48 particles with the inverse-cube repulsion 1/r³ in a periodic 2D cell

48 identical classical particles lie in a periodic cell of area 48, which is a square. They and their images interact by v(r) = 1/r³. Enclose e₀, the least value of the energy per particle e.

Bounds, including those on the frustration, are rounded outwards (lower ones down, upper ones up). Gaps come from the printed bounds.

The edges are 6.928, 6.928, and the wave exp(2πik·x) with indices (n₁ n₂) has k² = q/48, where q = n₁² + n₂². Take Ewald's split v = s + w with s = ∫ exp(−τr²) τ^(1/2) dτ/Γ(3/2) over τ > π, and let a hat denote the Fourier transform. Then e = b + ½ Σ s(r) + ½ Σ m ŵ(k). The first sum is over a particle's partners and images, averaged over particles, and the second over k ≠ 0, with m = |Σ exp(2πik·x)|²/2304. The constant is b = [ŵ(0) − w(0)]/2 = 4.18879. Both sums are nonnegative, so e₀ ≥ 4.188.

A Bravais lattice fits if its reciprocal basis has integer indices with determinant ±48. The best found are:
basis | q | first three r (partners) | ½ Σ s | ½ Σ m ŵ | e, at most
(4 6) (4 −6) | 52, 52 | 1.041 (4), 1.155 (2), 1.732 (2) | 0.1642 | 0.1071 | 4.4601
(1 7) (7 1) | 50, 50 | 1.021 (4), 1.225 (2), 1.633 (2) | 0.1787 | 0.1148 | 4.4823
(3 6) (5 −6) | 45, 61 | 0.968 (2), 1.127 (2), 1.155 (2) | 0.1866 | 0.1184 | 4.4938
(3 −6) (7 2) | 45, 53 | 0.968 (2), 1.051 (2), 1.291 (2) | 0.2001 | 0.1258 | 4.5147
None of 304 numerical descents beats the first.

Following Delsarte and Yudin, move a function g(x) = Σ g_k cos(2πk·x)/48 from the first sum to the second. Both stay nonnegative if g lies below s summed over images and g_k ≥ −ŵ(k), and the bound rises by [g₀ − g(0)]/2. Linear programs find g, and Taylor bounds on boxes prove the inequality. Gaps are relative to the 0.271 between b and the upper bound. Unused waves have g_k = 0, so their ½ Σ m ŵ is dropped, which is listed for the best trial on the same scale. The relaxed (dual) optimum can give an unused wave an impossible m ≤ −0.002, and the first with k² < 5.5 is named.
q up to | waves | lower bound | gap | dropped | violated | seconds
16 | 48 | 4.209 | 93% | 40% | m(4 1) = −0.45 | 0.1
32 | 100 | 4.309 | 56% | 40% | m(5 3) = −0.36 | 0.2
53 | 176 | 4.3646 | 35% | 6.4% | m(8 2) = −0.036 | 0.3
106 | 340 | 4.4474 | 4.7% | under 0.1% | m(10 3) = −0.18 | 0.4
160 | 504 | 4.4507 | 3.5% | under 0.1% | m(10 8) = −0.14 | 0.8
241 | 756 | 4.4510 | 3.4% | under 0.1% | m(13 9) = −0.018 | 1.1
So 4.4510 ≤ e₀ ≤ 4.4601.

Some waves of the best certificate, with m averaged over those related by symmetry (uncertified; 0 means zero within the solvers' tolerance):
indices | number | q | k | ŵ | ŵ + g_k | m, relaxed | m, trial
(1 0) | 4 | 1 | 0.144 | 7.68 | 8.44 | 0 | 0
(1 1) | 4 | 2 | 0.204 | 6.12 | 6.81 | 0 | 0
(2 0) | 4 | 4 | 0.289 | 4.32 | 4.89 | 0 | 0
(5 3) | 8 | 34 | 0.842 | 0.198 | 0.122 | 0 | 0
(6 0) | 4 | 36 | 0.866 | 0.167 | 0.0875 | 0 | 0
(6 1) | 8 | 37 | 0.878 | 0.154 | 0.0751 | 0 | 0
(6 2) | 8 | 40 | 0.913 | 0.119 | 0.0456 | 0 | 0
(5 4) | 8 | 41 | 0.924 | 0.110 | 0.0364 | 0 | 0
(6 3) | 8 | 45 | 0.968 | 0.0790 | 0.016 | 0 | 0
(7 0) | 4 | 49 | 1.010 | 0.0570 | 0.00083 | 0 | 0
(5 5) | 4 | 50 | 1.021 | 0.0526 | 0.00051 | 0 | 0
(7 1) | 8 | 50 | 1.021 | 0.0526 | 0 | 0.062 | 0
(6 4) | 8 | 52 | 1.041 | 0.0448 | 0 | 0.13 | 0.50
(7 2) | 8 | 53 | 1.051 | 0.0414 | 0 | 0.23 | 0
(7 3) | 8 | 58 | 1.099 | 0.0278 | 0 | 0.11 | 0
(6 5) | 8 | 61 | 1.127 | 0.0220 | 0 | 0.15 | 0
(8 0) | 4 | 64 | 1.155 | 0.0174 | 0 | 0.17 | 0.50
(7 4) | 8 | 65 | 1.164 | 0.0161 | 0.0034 | 0 | 0
(8 1) | 8 | 65 | 1.164 | 0.0161 | 0.00076 | 0 | 0
(8 2) | 8 | 68 | 1.190 | 0.0128 | 0.0039 | 0 | 0
(12 0) | 4 | 144 | 1.732 | 4.69×10⁻⁵ | 0.0014 | 0 | 0.50
Over all waves, and from unrounded values, the trial's ½ Σ (ŵ + g_k) m is 16% of the gap, with 16% from (12 0), and its pairs' s − g is the rest.

The infinite triangular crystal has e = 4.4464. This cell provably frustrates it, by between 0.0046 and 0.014 per particle.